H₄³⁺ as an irregular cluster: a lower bound from the local energy, built term by term

An electron moves around these fixed nuclei, with positions (x, y, z) in bohr:
  1: charge 1 at (1.2, −0.8, −0.3)
  2: charge 1 at (0.6, 0.8, 0.6)
  3: charge 1 at (−0.6, 0.6, −0.8)
  4: charge 1 at (−1.2, −0.6, 0.4)
E is the ground-state energy. In atomic units, without the constant repulsion between the nuclei, H = −∇²/2 + V, where V is the sum over the nuclei of −(charge)/(distance from the nucleus). Write Δ for ∇².
A variational calculation with many Gaussians gives E ≈ −2.2647 (computed). The task is to prove a lower bound without a basis set.

Terms that are alike share a coefficient, and are written as sums:
  Σ is over all the nuclei
  Σ_A is over nucleus 1
  Σ_B is over nucleus 2
  Σ_C is over nucleus 3
  Σ_D is over nucleus 4
  Σ_K is over the pair (3, 4), 1.8 apart
  Σ_L is over the pair (2, 3), 1.9 apart
  Σ_M is over the pair (1, 2), 1.9 apart
  Σ_N is over the pair (2, 4), 2.3 apart
  Σ_P is over the pair (1, 4), 2.5 apart
Inside a sum, a is the electron's distance from the first nucleus and b from the second. So |∇a| = 1 and Δa = 2/a, and c = ∇a·∇b is the cosine of the angle between the directions to the two nuclei. Also r² = x² + y² + z².

The local energy of φ = exp(−S) is
  W = Hφ/φ = V + ΔS/2 − |∇S|²/2.
For any state ψ, integration by parts gives ⟨ψ|H − W|ψ⟩ = ∫|∇ψ − ψ∇φ/φ|²/2 ≥ 0, so E ≥ inf W (Barta's inequality). Here S must be finite inside the region. It may have cusps, but no kink across a surface, which would add a delta function to W. W is concave in the coefficients of S, so optimizing them is a convex problem with one constraint for each configuration, and only a few constraints are active. Adding a multiple of f to S changes W at the rate Δf/2 − ∇S·∇f. It can raise the best bound by at most its coefficient times the sum of these rates, weighted by the active constraints' Lagrange multipliers. Limits are for ε → 0⁺. Where W diverges, the constraint is that its leading coefficient is not negative, and the rates are those of that coefficient. The rates use the printed coefficients. Multipliers and optimized values are only computed. The multipliers add up to 1, apart from those where W diverges, and negligible ones are left out. “Proved” means that W ≥ the bound was verified for all configurations by interval arithmetic on boxes, with 1/r as a coordinate far away, and with each pole bounded through its coefficient. Proved bounds are rounded down, and the gaps and their percentages come from the bounds and E as printed.

Start with S = α Σ_A(a) + β Σ_B(a) + γ Σ_C(a) + δ Σ_D(a), a product of orbitals on all the nuclei. W's poles at the nuclei must not be negative, so α ≥ 1, β ≥ 1, γ ≥ 1 and δ ≥ 1. But far away all the ∇a are parallel, so |∇S|² tends to at least 16, and the best bound is only −8. S needs each cusp only near its own nucleus.

Each new term comes from a scan of simple ones, with additive constants sized from the variational calculation. Every candidate in turn is added, with all the coefficients roughly optimized, and one is picked by how close its bound comes to the computed E, with a penalty for a long formula. The other candidates shown are sampled afterwards, favouring those that gain, but leaving out any that beat it or nearly tie. Pairs of the candidates shown are tried too, though some may be skipped. A pair is kept only if it looks clearly better than those tried that include the term picked and have no tiny coefficient. The search also tries dropping a term that it added earlier, or changing any additive constant in it. These tries are reported only when they are adopted.

Round 1. About 360 candidates are tried for a term ηf, including these:
  f = Σ_K(1/(3 + ab)), Δf = Σ_K(−2a/(b(3 + ab)²) − 2b/(a(3 + ab)²) − 2c/(3 + ab)² + 2a²/(3 + ab)³ + 2b²/(3 + ab)³ + 4abc/(3 + ab)³).
  f = Σ_K(1/(a + b)), Δf = Σ_K(−2/(a(a + b)²) − 2/(b(a + b)²) + 4(1 + c)/(a + b)³).
  f = ln(Σ(exp(−a))), for which, with m for the sum, ∇m = Σ((−exp(−a))∇a), Δm = Σ((1 − 2/a) exp(−a)) and Δf = Δm/m − |∇m|²/m².
  f = Σ_P(a/(a + b)), Δf = Σ_P(2/(a(a + b)) − 2(2 + c)/(a + b)² − 2a/(b(a + b)²) + 4a(1 + c)/(a + b)³).
With all the coefficients optimized again:
  f | best η | bound
  Σ_K(1/(3 + ab)) | −7.6 | −5.06
  Σ_K(1/(a + b)) | −0.94 | −6.62
  ln(Σ(exp(−a))) | −1.3 | −2.34
  Σ_P(a/(a + b)) | no gain (meaning under about 1% of what is left to gain)
Keep ln(Σ(exp(−a))), so that S = α Σ_A(a) + β Σ_B(a) + γ Σ_C(a) + δ Σ_D(a) + η ln(Σ(exp(−a))).
With η = −1.26, δ = 0.1, γ = 0.18, β = 0.16 and α = 0.1, E ≥ −2.348 is proved, which leaves a gap of 0.083 to the computed E.
At the optimum, the active constraints are:
  (1) (−0.02, −0.18, 0.03), 1.3 from nuclei 2, 3 and 4: multiplier 0.46
  (2) (−1.03, 0.65, −1.14), 0.55 from nucleus 3: multiplier 0.27
  (3) (1, 0.9, 0.9), 0.51 from nucleus 2: multiplier 0.24
  (4) (−0.4, −0.5, −0.8), 1.1 from nucleus 3: multiplier 0.03

Round 2. About 330 candidates are tried for a term ζf, including these:
  f = ln(Σ_A(exp(−a)) + 2 Σ_B(exp(−a)) + Σ_C(exp(−a)) + Σ_D(exp(−a))).
  f = Σ_K(ln(a² + b²)), Δf = Σ_K(12/(a² + b²) − 4a²/(a² + b²)² − 4b²/(a² + b²)² − 8abc/(a² + b²)²).
  f = Σ_M((a − b)⁴), Δf = Σ_M(8(a − b)³/a − 8(a − b)³/b + 24(1 − c)(a − b)²).
  f = ln(Σ_A(exp(−0.8a)) + 0.5 Σ_B(exp(−0.8a)) + Σ_C(exp(−0.8a)) + Σ_D(exp(−0.8a))).
  f = ln(Σ(1/(2 + a))), for which, with m for the sum, ∇m = Σ((−1/(2 + a)²)∇a), Δm = Σ(2/(2 + a)³ − 2/(a(2 + a)²)) and Δf = Δm/m − |∇m|²/m².
  f = z/(1 + r²)², Δf = 24r²z/(1 + r²)⁴ − 20z/(1 + r²)³.
The rates are left out, because not all their weighted sums are reliable.
With all the coefficients optimized again:
  f | best ζ | bound
  ln(Σ_A(exp(−a)) + 2 Σ_B(exp(−a)) + Σ_C(exp(−a)) + Σ_D(exp(−a))) | −0.34 | −2.340
  Σ_K(ln(a² + b²)) | no gain
  Σ_M((a − b)⁴) | no gain
  ln(Σ_A(exp(−0.8a)) + 0.5 Σ_B(exp(−0.8a)) + Σ_C(exp(−0.8a)) + Σ_D(exp(−0.8a))) | 0.27 | −2.340
  ln(Σ(1/(2 + a))) | 1.0 | −2.322
  z/(1 + r²)² | no gain
Keep ln(Σ(1/(2 + a))), so that S = α Σ_A(a) + β Σ_B(a) + γ Σ_C(a) + δ Σ_D(a) + η ln(Σ(exp(−a))) + ζ ln(Σ(1/(2 + a))).
With ζ = 1, η = −1.42, δ = 0.155, γ = 0.205, β = 0.19 and α = 0.14, E ≥ −2.323 is proved, which leaves a gap of 0.058.
At the optimum, the active constraints are:
  (1) (−0.6, −0.6, −1.1), 1.2 from nucleus 3: multiplier 0.395
  (2) (0, −0.1, 0), 1.2 from nuclei 2 and 3: multiplier 0.33
  (3) (−1.12, 0.74, −1.12), 0.63 from nucleus 3: multiplier 0.17
  (4) (1, 1, 0.8), 0.49 from nucleus 2: multiplier 0.1
  (5) (−1, 1, 0.3), 1.2 from nucleus 3: multiplier 0.005
  (6) (0.6 + ε, 0.8, 0.6), on nucleus 2: εW → β − 0.713η − 0.2ζ − 1 (to three digits), multiplier 0.27

Round 3. About 330 candidates are tried for a term κf, including these:
  f = Σ_N(1/(a² + b²)), Δf = Σ_N(−12/(a² + b²)² + 8a²/(a² + b²)³ + 8b²/(a² + b²)³ + 16abc/(a² + b²)³).
  f = ln(Σ_A(exp(−2a)) + Σ_B(exp(−2a)) + 0.5 Σ_C(exp(−2a)) + Σ_D(exp(−2a))).
  f = Σ_L((a − b)⁴), Δf = Σ_L(8(a − b)³/a − 8(a − b)³/b + 24(1 − c)(a − b)²).
  f = x²/√(0.3 + r²), Δf = −7x²/((0.3 + r²)√(0.3 + r²)) + 3r²x²/((0.3 + r²)²√(0.3 + r²)) + 2/√(0.3 + r²).
  f = Σ_L(1/(a² + b²)), Δf = Σ_L(−12/(a² + b²)² + 8a²/(a² + b²)³ + 8b²/(a² + b²)³ + 16abc/(a² + b²)³).
  f = x²/√(1 + r²), Δf = −7x²/((1 + r²)√(1 + r²)) + 3r²x²/((1 + r²)²√(1 + r²)) + 2/√(1 + r²).
With all the coefficients optimized again:
  f | rates at (1), (2), (3), (4), (5), (6) | weighted sum | best κ | bound
  Σ_N(1/(a² + b²)) | 0.11, −0.35, 0.12, 0.16, 0.11, 0 | −0.035 | no gain
  ln(Σ_A(exp(−2a)) + Σ_B(exp(−2a)) + 0.5 Σ_C(exp(−2a)) + Σ_D(exp(−2a))) | 1.5, 0.48, 0.52, −0.59, 1.5, −1.9 | 0.27 | 0.077 | −2.310
  Σ_L((a − b)⁴) | 0.47, 0.0036, −24, −33, 1.6, −26 | −14 | −0.00056 | −2.318
  x²/√(0.3 + r²) | 0.38, 1.8, −0.76, −0.70, −0.48, 0 | 0.54 | 0.0046 | −2.320
  Σ_L(1/(a² + b²)) | 0.15, −0.17, 0.24, 0.27, 0.21, 0 | 0.072 | 0.014 | −2.321
  x²/√(1 + r²) | 0.32, 1.0, −0.75, −0.69, −0.46, 0 | 0.26 | no gain
Keep ln(Σ_A(exp(−2a)) + Σ_B(exp(−2a)) + 0.5 Σ_C(exp(−2a)) + Σ_D(exp(−2a))), so that S = α Σ_A(a) + β Σ_B(a) + γ Σ_C(a) + δ Σ_D(a) + η ln(Σ(exp(−a))) + ζ ln(Σ(1/(2 + a))) + κ ln(Σ_A(exp(−2a)) + Σ_B(exp(−2a)) + 0.5 Σ_C(exp(−2a)) + Σ_D(exp(−2a))).
With κ = 0.08, ζ = 1.1, η = −1.694, δ = 0.125, γ = 0.17, β = 0.178 and α = 0.114, E ≥ −2.311 is proved, which leaves a gap of 0.046.
At the optimum, the active constraints are:
  (1) (0.95, 1.08, −0.23), 0.94 from nucleus 2: multiplier 0.46
  (2) (0.13, 0.06, 0.13), 0.99 from nucleus 2: multiplier 0.24
  (3) (−0.8, −0.7, −0.7), 1.2 from nucleus 4: multiplier 0.13
  (4) (−1.02, 0.59, −1.15), 0.55 from nucleus 3: multiplier 0.11
  (5) (0.6, 0.1, 1.2), 0.92 from nucleus 2: multiplier 0.06
  (6) (ε − 1.2, −0.6, 0.4), on nucleus 4: εW → δ − 0.742η − 0.205ζ − 1.94κ − 1 (to three digits), multiplier 0.27

Round 4. About 320 candidates are tried for a term νf, including these:
  f = Σ_L(a/(a + b)), Δf = Σ_L(2/(a(a + b)) − 2(2 + c)/(a + b)² − 2a/(b(a + b)²) + 4a(1 + c)/(a + b)³).
  f = ln(Σ_A(exp(−1.2a)) + 0.5 Σ_B(exp(−1.2a)) + Σ_C(exp(−1.2a)) + Σ_D(exp(−1.2a))).
  f = Σ_P(1/(a² + b²)), Δf = Σ_P(−12/(a² + b²)² + 8a²/(a² + b²)³ + 8b²/(a² + b²)³ + 16abc/(a² + b²)³).
  f = Σ_M(ab/(3 + a + b)), Δf = Σ_M(2a/(b(3 + a + b)) + 2b/(a(3 + a + b)) + 2c/(3 + a + b) − 2a(2 + c)/(3 + a + b)² − 2b(2 + c)/(3 + a + b)² + 4ab(1 + c)/(3 + a + b)³).
With all the coefficients optimized again:
  f | rates at (1), (2), (3), (4), (5), (6) | weighted sum | best ν | bound
  Σ_L(a/(a + b)) | −0.016, 0.10, −0.021, 0.0028, 0.0014, 0 | 0.014 | no gain
  ln(Σ_A(exp(−1.2a)) + 0.5 Σ_B(exp(−1.2a)) + Σ_C(exp(−1.2a)) + Σ_D(exp(−1.2a))) | 0.58, −0.20, 0.40, 0.083, 0.59, −1.0 | 0.045 | 0.28 | −2.299
  Σ_P(1/(a² + b²)) | 0.0731, −0.236, 0.0276, 0.0849, 0.0638, 0 | −0.0063 | no gain
  Σ_M(ab/(3 + a + b)) | −0.060, 0.22, −0.13, −0.47, −0.065, 0 | −0.047 | −0.040 | −2.309
Keep ln(Σ_A(exp(−1.2a)) + 0.5 Σ_B(exp(−1.2a)) + Σ_C(exp(−1.2a)) + Σ_D(exp(−1.2a))), so that S = α Σ_A(a) + β Σ_B(a) + γ Σ_C(a) + δ Σ_D(a) + η ln(Σ(exp(−a))) + ζ ln(Σ(1/(2 + a))) + κ ln(Σ_A(exp(−2a)) + Σ_B(exp(−2a)) + 0.5 Σ_C(exp(−2a)) + Σ_D(exp(−2a))) + ν ln(Σ_A(exp(−1.2a)) + 0.5 Σ_B(exp(−1.2a)) + Σ_C(exp(−1.2a)) + Σ_D(exp(−1.2a))).
With ν = 0.28, κ = 0.1, ζ = 1.19, η = −2.155, δ = 0.122, γ = 0.17, β = 0.13 and α = 0.103, E ≥ −2.301 is proved, which leaves a gap of 0.036.

So far, S = 0.103 Σ_A(a) + 0.13 Σ_B(a) + 0.17 Σ_C(a) + 0.122 Σ_D(a) − 2.155 ln(Σ(exp(−a))) + 1.19 ln(Σ(1/(2 + a))) + 0.1 ln(Σ_A(exp(−2a)) + Σ_B(exp(−2a)) + 0.5 Σ_C(exp(−2a)) + Σ_D(exp(−2a))) + 0.28 ln(Σ_A(exp(−1.2a)) + 0.5 Σ_B(exp(−1.2a)) + Σ_C(exp(−1.2a)) + Σ_D(exp(−1.2a)))
gives E ≥ −2.301. The gap is 1.6% of the binding energy, −E.

The search went further. Those steps are left out, as each gained little or was not proved, but they did lead to a better bound. The best one proved is E ≥ −2.298, which leaves a gap of 0.033, and comes from
  S = 0.0771 Σ_A(a) + 0.138 Σ_B(a) + 0.174 Σ_C(a) + 0.125 Σ_D(a) − 2.157 ln(Σ(exp(−a))) + 1.2 ln(Σ(1/(2 + a))) + 0.09 ln(Σ_A(exp(−2a)) + Σ_B(exp(−2a)) + 0.5 Σ_C(exp(−2a)) + Σ_D(exp(−2a))) + 0.3 ln(Σ_A(exp(−1.2a)) + 0.5 Σ_B(exp(−1.2a)) + Σ_C(exp(−1.2a)) + Σ_D(exp(−1.2a))) + 0.13 Σ_M(a/(3 + b)).